A sum of squares for the Majorana–Hubbard model on an infinite decorated chain of four sites per cell

The γᵢ are Hermitian, with γᵢγⱼ + γⱼγᵢ = 2δᵢⱼ, and both fermion parities are allowed. A string is a Hermitian product such as iγ₁γ₂, and squares to 1. H is the sum of h over all shifts of the site numbers by multiples of 4. Enclose the ground-state energy per cell, e₀, for
  (a) h = −iγ₁γ₂ + 3iγ₂γ₄ + 2iγ₂γ₇ + 3iγ₃γ₄ − γ₂γ₃γ₄γ₇
  (b) h = −iγ₁γ₂ − 2iγ₂γ₄ − 2iγ₂γ₇ − iγ₃γ₄ + γ₁γ₂γ₃γ₄

Bounds are rounded outwards (lower ones down, upper ones up). Unless stated otherwise, percentages come from the rounded numbers as printed.

(a) Giving each term its own lowest eigenvalue, e₀ ≥ −10. The aim is to write the energy as a constant plus squares A†A, whose means cannot be negative. H is unchanged by shifts. Average the ground state over them, and write ≃ between operators that then have equal means. Take
  A₁ = 3 + 3iγ₇γ₈ + γ₂γ₈ + 2γ₅γ₈
    A₁†A₁ = 23 + 18iγ₇γ₈ + 6iγ₂γ₇ + 12iγ₅γ₇ ≃ 23 + 18iγ₃γ₄ + 6iγ₂γ₇ + 12iγ₁γ₃
  A₂ = 3 − iγ₁γ₂ − 2iγ₂γ₄ + 10iγ₂γ₇ − 2γ₂γ₃ − 3γ₁γ₇ − 11γ₄γ₇ + 7iγ₃γ₇
    A₂†A₂ = 297 − 66iγ₁γ₂ + 208iγ₂γ₄ + 126iγ₂γ₇ + 2iγ₃γ₇ − 38iγ₁γ₃ + 2γ₁γ₂γ₃γ₇ + 162iγ₃γ₄ − 72γ₂γ₃γ₄γ₇
Let W = 3A₁†A₁ + A₂†A₂, and compare it with the energy term by term:
operator | coefficient in W | in 72h
iγ₁γ₂ | −66 | −72
iγ₂γ₄ | 208 | 216
iγ₂γ₇ | 3·6 + 126 = 144 | 144
iγ₃γ₄ | 3·18 + 162 = 216 | 216
γ₂γ₃γ₄γ₇ | −72 | −72
iγ₁γ₃ | 3·12 − 38 = −2 | 0
iγ₃γ₇ | 2 | 0
γ₁γ₂γ₃γ₇ | 2 | 0
1 | 3·23 + 297 = 366 | 0
So 72h ≃ W − 366 − 6iγ₁γ₂ + 8iγ₂γ₄ + 2iγ₁γ₃ − 2iγ₃γ₇ − 2γ₁γ₂γ₃γ₇. As ⟨W⟩ ≥ 0 and no string's mean exceeds 1 in size, e₀ ≥ (−366 − 6 − 8 − 2 − 2 − 2)/72 = −193/36 ≥ −5.3612.

For an upper bound, start from the state with iγ₁γ₂ = 1, iγ₃γ₄ = −1, repeated every four sites. With c = cos θ and s = sin θ, U = exp(iθG/2) has U†PU = cP + i·sPG if P anticommutes with G. Apply U, with all its repeats, in turn for
  G = iγ₁γ₄, c₁ = 4/5, s₁ = 3/5
  G = iγ₁γ₇, c₂ = 40/41, s₂ = 9/41
Only products of the fixed strings have nonzero means in the starting state, so ⟨iγ₁γ₂⟩ = c₁c₂ = 32/41, ⟨iγ₂γ₄⟩ = −s₁ = −3/5, ⟨iγ₂γ₇⟩ = −c₁s₂ = −36/205, ⟨iγ₃γ₄⟩ = −c₁c₂ = −32/41, ⟨γ₂γ₃γ₄γ₇⟩ = −c₂s₂ = −360/1681. This gives ⟨h⟩ = −32/41 + 3·(−3/5) + 2·(−36/205) + 3·(−32/41) + 360/1681 ≤ −5.0590.

Hence −5.3612 ≤ e₀ ≤ −5.0590, a gap of 6.0% of the trial energy's depth below the spectrum's mean (at 0). A ring of 16 sites gives −5.174 (uncertified). Of the unrounded lower bound's slack in that ring, in shares rounded to add up, the squares in turn hold 14%, 17%, and the leftover terms 69%.

(b) Term by term, e₀ ≥ −7. Average as before. Take
  A₁ = 6 − 2iγ₁γ₂ − 4iγ₂γ₄ − 3iγ₂γ₇ + 2γ₁γ₂γ₃γ₄ + γ₂γ₃
    A₁†A₁ = 70 − 24iγ₁γ₂ − 48iγ₂γ₄ − 36iγ₂γ₇ + 24γ₁γ₂γ₃γ₄ − 20iγ₁γ₃ − 6iγ₃γ₇
  A₂ = 6γ₇ + 2iγ₂ − iγ₃ − 3iγ₅ − 4iγ₈
    A₂†A₂ = 66 − 24iγ₂γ₇ + 12iγ₃γ₇ + 36iγ₅γ₇ − 48iγ₇γ₈ ≃ 66 − 24iγ₂γ₇ + 12iγ₃γ₇ + 36iγ₁γ₃ − 48iγ₃γ₄
Let W = 2A₁†A₁ + A₂†A₂:
operator | in W | in 48h
iγ₁γ₂ | 2·(−24) = −48 | −48
iγ₂γ₄ | 2·(−48) = −96 | −96
iγ₂γ₇ | 2·(−36) − 24 = −96 | −96
iγ₃γ₄ | −48 | −48
γ₁γ₂γ₃γ₄ | 2·24 = 48 | 48
iγ₁γ₃ | 2·(−20) + 36 = −4 | 0
iγ₃γ₇ | 2·(−6) + 12 = 0 | 0
1 | 2·70 + 66 = 206 | 0
So 48h ≃ W − 206 + 4iγ₁γ₃. Thus e₀ ≥ (−206 − 4)/48 = −35/8 = −4.375.

For an upper bound, start from the uniform mixture with iγ₁γ₂ = 1, γ₁γ₂γ₃γ₄ = −1, repeated every four sites. Apply U, with all its repeats, in turn for
  G = iγ₁γ₄, c₁ = 21/29, s₁ = −20/29
  G = iγ₁γ₇, c₂ = 12/13, s₂ = −5/13
Then ⟨iγ₁γ₂⟩ = ⟨iγ₃γ₄⟩ = c₁c₂ = 252/377, ⟨iγ₂γ₄⟩ = −s₁ = 20/29, ⟨iγ₂γ₇⟩ = −c₁s₂ = 105/377, ⟨γ₁γ₂γ₃γ₄⟩ = −c₂² = −144/169. This gives ⟨h⟩ = −252/377 − 2·(20/29) − 2·(105/377) − 252/377 − 144/169 ≤ −4.1252.

Hence −4.375 ≤ e₀ ≤ −4.1252, a gap of 6.1% of the trial energy's depth below the spectrum's mean (at 0). A ring of 16 sites gives −4.252. The squares hold 53%, 21%, and the leftover terms 26%.